LiB⁷⁺ at a bond length of 0.2: bounding the mean inverse distance from the nucleus of charge 3 from both sides by a moment bootstrap

An electron moves around two fixed nuclei on the z axis: A, of charge 5, at z = −0.1, and B, of charge 3, at z = 0.1. The boron nucleus is A, not B. The electron's distances are a from A and b from B. E is the ground-state energy. In atomic units, without the constant Coulomb energy between A and B,
  H = −∇²/2 + V, with V = −5/a − 3/b.
Take it as known from a trial state that E ≤ −25.3246. The trial state's other means are not bounds, however. The task is to bound the mean inverse distance from the nucleus of charge 3 in the exact state, without a basis set.

The configurations are |a − b| ≤ 0.2 ≤ a + b. Let c = (a² + b² − 0.04)/(2ab), the cosine of the angle between the directions to A and B. The lowest state is unique and has no nodes, so it is a function of a and b. With Δ = ∇²,
  |∇a|² = 1, |∇b|² = 1, ∇a·∇b = c, Δa = 2/a, Δb = 2/b.
The quantity to bound is the mean of O = 1/b. In the trial state, which comes from a large variational calculation, this mean is about 4.95 (computed).

Let ψ be the lowest state, ⟨X⟩ the mean of X with weight |ψ|², and g = ∇ ln ψ. For any function f, ⟨f(H − E)⟩ = 0, which after integrating by parts reads
  ⟨f|g|²/2 + f(V − E) − Δf/4⟩ = 0.
For any vector field Y, integrating by parts gives
  ⟨Y·g + div Y/2⟩ = 0,
where div(h∇v) = ∇h·∇v + hΔv. Here Y and ∇f must stay bounded near the charges, have no jumps, and grow at most like a power, so that no boundary term is left. The bootstrap keeps a few of these identities, forgets that they come from a wave function, and allows any probability distribution of the configuration and of g that satisfies them. The bound is the most extreme mean of any allowed distribution. An identity that this distribution already satisfies can't improve it alone. One that it violates may not either, if other distributions tie with it. To prove a bound, add the identities with multipliers, so that f and Y become sums. Completing the square in g gives
  ⟨f(V − E) − Δf/4 + div Y/2 − |Y|²/(2f)⟩ ≤ 0, provided that f ≥ 0.
As f ≥ 0, this stays true with E raised to −25.3246. Call the function in these brackets U. Then if O + U ≥ C everywhere, ⟨O⟩ ≥ C, and if O − U ≤ C everywhere, ⟨O⟩ ≤ C. “Proved” means that this was verified rigorously for all configurations by Bernstein subdivision. Proved bounds are rounded outwards. Limits are for ε → 0⁺, and a vanishing probability can still add to a mean that is large there. The distributions are rounded, so they meet even the kept identities only to within about 3% of their terms.

Each round scans a list of 27 simple identities (28 for the upper bound) for single additions, taking each f with its matching Y. It also looks for groups, by adding all the identities up to some degree and, if they gain, dropping the least useful in turn. It sets aside additions that gain too little, are numerically doubtful, or would bring more than 6 new identities or 14 in all. Of the rest it keeps the one with the largest estimate of ln(old gap/new gap)/(n + 1), even if another has a better bound. Here n is the number of identities added, and the gap is to the trial state's mean of O. Any other additions shown are picked afterwards, and only if their bounds are worse and don't nearly tie. The tests on the distributions also come afterwards, and play no part in the choice.

First the lower bound. Start with (1), (2) and (3):
  (1) f = 1: ⟨|g|²⟩/2 − 5⟨1/a⟩ − 3⟨1/b⟩ − E = 0.
  (2) Y = ∇a: ⟨∇a·g⟩ + ⟨1/a⟩ = 0.
  (3) Y = ∇b: ⟨∇b·g⟩ + ⟨1/b⟩ = 0.
With f = 0.333 and Y = 1.67∇a, ⟨O⟩ ≥ 4.24 is proved.
The allowed distribution with the smallest ⟨O⟩ is about this one (computed), which no wave function has:
  probability 0.786 at a = 0.2, b = 0.4 (on the axis, on the side of A), with g = −5.02∇a
  probability 0.16 at a = 0.3, b = 0.3 (in the midplane), with g = −5.02∇a
  probability 0.054 at a = 0.1, b = 0.1 (between A and B, in the midplane), with g = −5.02∇a
  probability 1.2ε at a = 0.2 + ε, b = ε (at B), with g = −5.02∇a

Round 1. Some of the candidate identities, tested on this distribution with E = −25.3246:
  (4) f = a²: ⟨a²|g|²⟩/2 − 3/2 − 3⟨a²/b⟩ − 5⟨a⟩ − E⟨a²⟩ = 0.
    Here the left side is 0.58 − 1.50 − 0.54 − 1.05 + 1.17 ≈ −1.34.
  (5) Y = a²∇a: ⟨a²∇a·g⟩ + 2⟨a⟩ = 0.
    Here the left side is −0.233 + 0.421 ≈ 0.188.
  (6) Y = a²∇b: ⟨a²∇b·g⟩ + ⟨a²/b⟩ + ⟨ac⟩ = 0.
    Here the left side is −0.211 + 0.180 + 0.189 ≈ 0.158.
  (7) f = ab: ⟨ab|g|²⟩/2 − ⟨a/b⟩/2 − ⟨b/a⟩/2 − 3⟨a⟩ − 5⟨b⟩ − ⟨c⟩/2 − E⟨ab⟩ = 0.
    Here the left side is 0.98 − 0.42 − 0.89 − 0.63 − 1.84 − 0.43 + 1.97 ≈ −1.26.
  (8) Y = ab∇a: ⟨ab∇a·g⟩ + 3⟨b⟩/2 + ⟨ac⟩/2 = 0.
    Here the left side is −0.391 + 0.552 + 0.095 ≈ 0.256.
  (9) Y = ab∇b: ⟨ab∇b·g⟩ + 3⟨a⟩/2 + ⟨bc⟩/2 = 0.
    Here the left side is −0.369 + 0.316 + 0.173 ≈ 0.120.
  (10) f = b: ⟨b|g|²⟩/2 − ⟨1/b⟩/2 − 3 − 5⟨b/a⟩ − E⟨b⟩ = 0.
    Here the left side is 4.63 − 2.12 − 3.00 − 8.93 + 9.31 ≈ −0.11.
  (11) Y = b∇a: ⟨b∇a·g⟩ + ⟨b/a⟩ + ⟨c⟩/2 = 0.
    Here the left side is −1.85 + 1.79 + 0.43 ≈ 0.37.
  (12) Y = a∇a: ⟨a∇a·g⟩ + 3/2 = 0.
    Here the left side is −1.06 + 1.50 ≈ 0.44.
  (13) Y = b∇b: ⟨b∇b·g⟩ + 3/2 = 0.
    Here the left side is −1.74 + 1.50 ≈ −0.24.
  (14) f = a: ⟨a|g|²⟩/2 − ⟨1/a⟩/2 − 5 − 3⟨a/b⟩ − E⟨a⟩ = 0.
    Here the left side is 2.65 − 2.50 − 5.00 − 2.54 + 5.33 ≈ −2.06.
  (15) Y = a∇b: ⟨a∇b·g⟩ + ⟨a/b⟩ + ⟨c⟩/2 = 0.
    Here the left side is −0.949 + 0.847 + 0.428 ≈ 0.326.
Adding identities to those kept so far would give (computed):
  (4), (5) and (6): no gain (meaning under about 1% of what is left to gain)
  (7), (8) and (9): no gain
  (10), (11) and (12): ⟨O⟩ ≥ 4.69
  (10), (11) and (13): ⟨O⟩ ≥ 4.53
  (12), (14) and (15): ⟨O⟩ ≥ 4.33
Keep (10), (11) and (12). Leaving one of them out would give, for example (computed):
  (10) and (12) alone: no gain
  (10) and (11) alone: ⟨O⟩ ≥ 4.35
With f = 0.5077 + 0.87b and Y = (2.01 − 0.9a + 7b)∇a + 1.17∇b, ⟨O⟩ ≥ 4.68 is proved.
The allowed distribution with the smallest ⟨O⟩ is about this one (computed), which no wave function has:
  probability 0.727 at a = 0.233, b = 0.177 (on the side of B), with g = −4.59∇a − 1.77∇b
  probability 0.25 at a = 0.33, b = 0.53 (on the axis, on the side of A), with g = −5.6∇a − 1.2∇b
  probability 0.023 at a = 0.012, b = 0.188 (between A and B, on the side of A), with g = −4.94∇a − 1.74∇b

Round 2. Some of the candidate identities, tested on this distribution with E = −25.3246:
  (13) as above.
    Here the left side is −1.44 + 1.50 ≈ 0.06.
  (14) as above.
    Here the left side is 4.72 − 2.90 − 5.00 − 3.34 + 6.39 ≈ −0.13.
  (15) as above.
    Here the left side is −1.29 + 1.11 + 0.31 ≈ 0.13.
Adding identities to those kept so far would give (computed):
  (13) and (14): ⟨O⟩ ≥ 4.768
  (15): ⟨O⟩ ≥ 4.732
  (14) and (15): ⟨O⟩ ≥ 4.739
Keep (13) and (14). Leaving one of them out would give, for example (computed):
  (14) alone: ⟨O⟩ ≥ 4.705
  (13) alone: ⟨O⟩ ≥ 4.729
With f = 0.4216 − 0.17a + 1.077b and Y = (1.7 − 1.45a + 7b)∇a + (0.92 + 0.9b)∇b, ⟨O⟩ ≥ 4.763 is proved.

Round 3. Some of the candidate identities:
  (16) f = b²: ⟨b²|g|²⟩/2 − 3/2 − 5⟨b²/a⟩ − 3⟨b⟩ − E⟨b²⟩ = 0.
  (17) Y = b²∇a: ⟨b²∇a·g⟩ + ⟨b²/a⟩ + ⟨bc⟩ = 0.
  (18) Y = b²∇b: ⟨b²∇b·g⟩ + 2⟨b⟩ = 0.
Adding identities to those kept so far would give (computed):
  (4), (5) and (6): ⟨O⟩ ≥ 4.772
  (7), (8) and (9): ⟨O⟩ ≥ 4.786
  (15): ⟨O⟩ ≥ 4.775
  (16), (17) and (18): ⟨O⟩ ≥ 4.874
Keep (16), (17) and (18). Leaving one of them out would give, for example (computed):
  (16) and (17) alone: ⟨O⟩ ≥ 4.848
  (16) and (18) alone: ⟨O⟩ ≥ 4.786
With f = 0.3663 − 0.06a + 0.991b + 0.5b² and Y = (1.654 − 0.9a + 5b + 6b²)∇a + (0.58 + 3b − 2.5b²)∇b, ⟨O⟩ ≥ 4.871 is proved.
The allowed distribution with the smallest ⟨O⟩ is about this one (computed), which no wave function has:
  probability 0.51 at a = 0.294, b = 0.352 (on the side of A), with g = −5.13∇a − 1.75∇b
  probability 0.37 at a = 0.18, b = 0.123 (on the side of B), with g = −4.53∇a − 1.88∇b
  probability 0.081 at a = 0.038, b = 0.238 (on the axis, on the side of A), with g = −5.01∇a − 1.83∇b
  probability 0.039 at a = 0.62, b = 0.66 (on the side of A), with g = −5.84∇a − 1.2∇b

Round 4. Some of the candidate identities, tested on this distribution with E = −25.3246:
  (15) as above.
    Here the left side is −1.26 + 1.02 + 0.30 ≈ 0.06.
  (7) as above.
    Here the left side is 1.68 − 0.51 − 0.71 − 0.73 − 1.35 − 0.30 + 1.97 ≈ 0.05.
  (8) as above.
    Here the left side is −0.503 + 0.405 + 0.080 ≈ −0.018.
  (9) as above.
    Here the left side is −0.450 + 0.366 + 0.100 ≈ 0.016.
  (5) as above.
    Here the left side is −0.453 + 0.488 ≈ 0.035.
Adding identities to those kept so far would give (computed):
  (15): ⟨O⟩ ≥ 4.890
  (7), (8) and (9): ⟨O⟩ ≥ 4.913
  (5): ⟨O⟩ ≥ 4.878
  (9): ⟨O⟩ ≥ 4.878
Keep (7), (8) and (9). Leaving one of them out would give, for example (computed):
  (7) and (9) alone: ⟨O⟩ ≥ 4.902
With f = 0.4634 − 0.1a + 1.2665b − 0.8ab + 0.95b² and Y = (2.0512 − 1.07a + 6.2b − 6ab + 9b²)∇a + (0.885 + 3.6b − 0.3ab − 2b²)∇b, ⟨O⟩ ≥ 4.911 is proved.

Now the upper bound. Start with (1), (2) and (3).
With f = 0.333 and Y = 1.67∇a + 2∇b, ⟨O⟩ ≤ 11.8 is proved.

Round 1. Adding identities to those kept so far would give (computed):
  (16), (17) and (18): ⟨O⟩ ≤ 8.4
  (10), (11) and (13): ⟨O⟩ ≤ 7.8
  (11), (13) and (14): ⟨O⟩ ≤ 6.3
Keep (11), (13) and (14). Leaving one of them out would give, for example (computed):
  (13) and (14) alone: no gain
  (11) and (14) alone: no gain
With f = 0.383 + 0.4a and Y = (0.65 + 7.6b)∇a + (2.7 − 5b)∇b, ⟨O⟩ ≤ 6.38 is proved.
The allowed distribution with the largest ⟨O⟩ is about this one (computed), which no wave function has:
  probability 0.42 at a = 0.302, b = 0.102 (on the axis, on the side of B), with g = −2.83∇a − 4.35∇b
  probability 0.42 at a = 0.24, b = 0.36 (on the side of A), with g = −7.07∇a − 1.9∇b
  probability 0.16 at a = 0.0475, b = 0.1525 (between A and B, on the side of A), with g = −4.5∇a − 4.82∇b

Round 2. Some of the candidate identities, tested on this distribution with E = −25.3246:
  (10) as above.
    Here the left side is 6.89 − 3.17 − 3.00 − 6.43 + 5.53 ≈ −0.18.
  (15) as above.
    Here the left side is −1.71 + 1.57 + 0.31 ≈ 0.17.
  (18) as above.
    Here the left side is −0.464 + 0.437 ≈ −0.027.
  (5) as above.
    Here the left side is −0.485 + 0.470 ≈ −0.015.
  (19) f = b³: ⟨b³|g|²⟩/2 − 3⟨b⟩ − 5⟨b³/a⟩ − 3⟨b²⟩ − E⟨b³⟩ = 0.
    Here the left side is 0.761 − 0.655 − 0.475 − 0.188 + 0.522 ≈ −0.035.
  (6) as above.
    Here the left side is −0.467 + 0.445 + 0.205 ≈ 0.183.
Adding identities to those kept so far would give (computed):
  (5), (6), (10), (15), (18) and (19): ⟨O⟩ ≤ 5.46
  (15): ⟨O⟩ ≤ 6.23
  (10): ⟨O⟩ ≤ 6.25
Keep (5), (6), (10), (15), (18) and (19). Leaving one of them out would give, for example (computed):
  (5), (10), (15), (18) and (19) alone: ⟨O⟩ ≤ 5.63
  (6), (10), (15), (18) and (19) alone: ⟨O⟩ ≤ 5.70
With f = 0.6564 + 0.3a − b + 0.3b³ and Y = (2.66 − b − 6a²)∇a + (1.85 + 3.5a − 6.2b + 4a² + 2b²)∇b, ⟨O⟩ ≤ 5.48 is proved.
The allowed distribution with the largest ⟨O⟩ is about this one (computed), which no wave function has:
  probability 0.59 at a = 0.174, b = 0.213 (on the side of A), with g = −4.54∇a − 2.71∇b
  probability 0.25 at a = 0.416, b = 0.445 (on the side of A), with g = −3.24∇a − 4.51∇b
  probability 0.087 at a = 0.25, b = 0.05 (on the axis, on the side of B), with g = −3.28∇a − 3.92∇b
  probability 0.052 at a = 0.06, b = 0.19 (on the side of A), with g = −5.03∇a − 1.99∇b
  probability 0.021 at a = 0.02, b = 0.18 (between A and B, on the side of A), with g = −5.12∇a − 1.8∇b

Round 3. Some of the candidate identities, tested on this distribution with E = −25.3246:
  (9) as above.
    Here the left side is −0.459 + 0.348 + 0.080 ≈ −0.031.
  (12) as above.
    Here the left side is −1.53 + 1.50 ≈ −0.03.
  (4) as above.
    Here the left side is 1.73 − 1.50 − 0.87 − 1.16 + 1.69 ≈ −0.11.
Adding identities to those kept so far would give (computed):
  (9): ⟨O⟩ ≤ 5.21
  (12): ⟨O⟩ ≤ 5.38
  (4): ⟨O⟩ ≤ 5.44
Keep (9). With f = 0.8016 + 0.37a − 1.25b + 0.4b³ and Y = (3.327 − 1.84b − 5.7a²)∇a + (1.79 + 4.3a − 6.02b + 9a² − 10ab + 5b²)∇b, ⟨O⟩ ≤ 5.23 is proved.
The allowed distribution with the largest ⟨O⟩ is about this one (computed), which no wave function has:
  probability 0.572 at a = 0.142, b = 0.196 (on the side of A), with g = −4.66∇a − 2.15∇b
  probability 0.2 at a = 0.456, b = 0.326 (on the side of B), with g = −2.67∇a − 4.69∇b
  probability 0.16 at a = 0.29, b = 0.49 (on the axis, on the side of A), with g = −5.67∇a − 1.82∇b
  probability 0.068 at a = 0.23, b = 0.05 (on the side of B), with g = −3.56∇a − 3.46∇b
  probability 0.82ε at a = ε, b = 0.2 + ε (at A), with g = −5.33∇a − 1.4∇b

Round 4. Some of the candidate identities, tested on this distribution with E = −25.3246:
  (12) as above.
    Here the left side is −1.51 + 1.50 ≈ −0.01.
  (20) Y = a²b∇a: ⟨a²b∇a·g⟩ + 2⟨ab⟩ + ⟨a²c⟩/2 = 0.
    Here the left side is −0.157 + 0.138 + 0.029 ≈ 0.010.
  (8) as above.
    Here the left side is −0.468 + 0.389 + 0.084 ≈ 0.005.
Adding identities to those kept so far would give (computed):
  (12): ⟨O⟩ ≤ 5.201
  (20): ⟨O⟩ ≤ 5.165
  (8): ⟨O⟩ ≤ 5.169
Keep (20). With f = 0.702 + 0.343a − 1.44b + 0.57b³ and Y = (2.866 − 3b − 5a² + 4a²b)∇a + (1.486 + 4.2a − 5.94b + 7a² − 11ab + 5.5b²)∇b, ⟨O⟩ ≤ 5.18 is proved.

Together, 4.911 ≤ ⟨O⟩ ≤ 5.18.